Boundary terms in a cluster bound for the Hubbard model on a chain with four-rings and five sites per cell at n = 1/2

Spin-½ electrons move on an infinite one-dimensional lattice with sites A, B, C, D and E in each cell. Each cell's bonds, with the far end's cell offset in brackets, are of three types:
  α: A–E
  β: B–C, C–D, B–C(1), C–D(1)
  γ: B–E, E–D(1)
Coordination numbers are 1 for A, 3 for B, D and E, and 4 for C.

  H = −Σ_bonds t T_ij + Σ_sites U d_i,

with T_ij = Σ_σ (c†_iσ c_jσ + h.c.), n_i = n_i↑ + n_i↓ and d_i = n_i↑ n_i↓. Here t = 1 and U = 8. There are n = 1/2 electrons per site, or 5/2 per cell, and e is the ground-state energy per site.

Take the cluster A0 B0 C0 D0 E0, with sites numbered 1 to 5 in that order. Sites are named by position, so B1 is site B of cell 1. Which equalities between the means of equivalent operators raise its lower bound on e most, starting from equal weights?

Bounds are rounded outwards (lower ones down, upper ones up). Gaps and percentages come from the printed numbers.

Averaging a ground state over the lattice's symmetries keeps its energy and gives equivalent terms equal means. The equivalent sites are B ~ D. So if a cluster operator h has the same total coefficient, for each type of term, as one cell of H − μ Σ n_i, then 5e − 2.5μ = ⟨h⟩, which is at least the lowest level λ of h over all sectors of particle number and Sᶻ. Each bound has its own best μ, and a cluster's means refer to a mixture of the lowest states of h with the right density. The cluster has the bonds α 15, β 23 34, γ 25. Equal weights give
  h = −T_15 − 2(T_23 + T_25 + T_34) + 8(d_1 + d_2 + d_3 + d_4 + d_5) − μ[(n_1 + n_2 + n_3 + n_4 + n_5)],
and e ≥ −1.1456 at μ ≈ −0.58. The largest sector has 100 states. Some of the means that should agree are (uncertified)
  d_2 0.033, d_4 0.007;
  T_23 1.002, T_34 0.964;
  n_2 0.614, n_4 0.459.

Upper bounds come from trial states. Uncorrelated sites, filled at random so as to minimize just the on-site terms, have energy 0. A Hartree–Fock state (local spins up to 0.26, a net spin of 0.02 per site) gives e ≤ −0.7125. Matrix-product states of bond dimension 16, 40 and 100 give e ≤ −0.8615, −0.8667 and −0.8675. A gap is the distance from a lower bound to −0.8675, relative to the energy 0.8675 gained over the uncorrelated sites.

If operators F and G are equivalent in the lattice, a multiple of F − G may be added to h, and the best one forces ⟨F⟩ = ⟨G⟩. We write S_i for the spin at i, X_ij = Σ_σ (c†_iσ c_jσ + h.c.) n_i,−σ, Y_ij = Σ_σ (c†_iσ c_jσ + h.c.)(n_i,−σ − n_j,−σ)² and R_kij = c†_k↑ c†_k↓ (c_i↓ c_j↑ + c_j↓ c_i↑) + h.c. For the five types of operator whose means disagree most, among simple ones on up to three orbitals, imposing just the most violated relation gives
  Y_23 − Y_34, with mean 0.201: e ≥ −1.1372;
  n_2 − n_4, with mean 0.155: e ≥ −1.1388;
  X_23 − X_43, with mean 0.150: e ≥ −1.1354;
  n_2 T_34 − n_4 T_23, with mean 0.149: e ≥ −1.1371;
  n_2 n_3 − n_3 n_4, with mean 0.134: e ≥ −1.1358.
Each step below makes such trials and keeps the best, reoptimizing all coefficients. An arrow is a translation, and ~ another symmetry.
step | F | G | their sites | ⟨F⟩, ⟨G⟩ before | both after | lower bound | its rise as a share of the starting gap
1 | X_23 | X_43 | B0 C0 ~ D0 C0 | 0.236, 0.086 | 0.164 | −1.1354 | 3.7%
2 | T_34 | T_23 | C0 D0 ~ B0 C0 | 1.048, 0.950 | 0.999 | −1.1318 | 1.3%
3 | n_2 | n_4 | B0 ~ D0 | 0.559, 0.518 | 0.546 | −1.1307 | 0.4%
4 | S_2·S_3 | S_3·S_4 | B0 C0 ~ C0 D0 | −0.137, −0.151 | −0.143 | −1.1303 | 0.1%
5 | R_423 | R_234 | D0 B0 C0 ~ B0 C0 D0 | 0.136, 0.117 | 0.127 | −1.1290 | 0.5%
6 | X_24 | X_42 | B0 D0 ~ D0 B0 | 0.148, 0.142 | 0.145 | −1.1287 | 0.1%
7 | Y_34 | Y_23 | C0 D0 ~ B0 C0 | 0.399, 0.395 | 0.397 | −1.1287 | 0%

Steps 1, 4, 5, 6 and 7 bring in operators that h did not contain. Rounded to three decimals, the final certificate, at μ = −0.632, adds to h
  1.372(X_23 − X_43) + 0.313(T_34 − T_23) + 0.124(n_2 − n_4) + 0.566(S_2·S_3 − S_3·S_4) + 1.105(R_423 − R_234) + 0.59(X_24 − X_42) + 0.155(Y_34 − Y_23).
With 0, 1, 2, … electrons the lowest levels are about 0.00, −2.72, −4.063, −4.063, −3.32, −1.21, 5.63, 13.86, 23.11, 34.43, 46.32. The proved minimum gives e ≥ [−4.0634 − 0.632 × 2.5]/5 ≥ −1.1287.

Optimizing the weights of H's terms imposes 3 relations and gives −1.1291. Whole families, with P_ij = c†_i↑ c†_i↓ c_j↓ c_j↑ + h.c. and S_ij = ½ c†_i σ c_j + h.c. (σ being the Pauli matrices), add to that:
family | more relations | lower bound | share of that gap closed
+ S_k·S_ij | 1 | −1.1289 | 0.1%
+ R_kij | 1 | −1.1289 | 0.1%
+ the families on up to two orbitals together | 11 | −1.1284 | 0.3%
+ the families on up to three orbitals together | 17 | −1.1284 | 0.3%
The single families' largest mismatches at the optimized weights are S_4·S_23 −0.249 against S_2·S_34 −0.259; R_423 0.134 against R_234 0.122.
The families X_ij, S_i·S_j, n_i n_j, n_i d_j, d_k T_ij, n_k T_ij, P_ij, Y_ij, d_i d_j, n_k S_i·S_j and d_k S_i·S_j, with 15 relations in all, gain next to nothing alone and have no row. The last row took <0.1 s from a warm start, and the seven chosen relations reach 98% of its gain over their starting point.

The gap 0.2609 of the best bound splits among the terms of H by the difference of their uncertified means:
term | coefficient per site | mean in the bound | in the best trial state | part of the gap
d_i on A | 1.6 | 0.001 | 0.002 | 0.002
d_i on B and D | 3.2 | 0.019 | 0.009 | −0.032
d_i on C | 1.6 | 0.036 | 0.016 | −0.032
d_i on E | 1.6 | 0.012 | 0.015 | 0.005
T_ij on α bonds | −0.2 | 0.635 | 0.793 | −0.032
T_ij on β bonds | −0.8 | 1.002 | 0.638 | 0.291
T_ij on γ bonds | −0.4 | 0.849 | 0.701 | 0.059

Result: −1.1284 ≤ e ≤ −0.8675, a gap of 30%. The lower bound comes from adding the families on up to two orbitals together, by a separate certificate that is not shown. The best mean-field energy found, −0.7125, is too high by 0.1550 to 0.4159.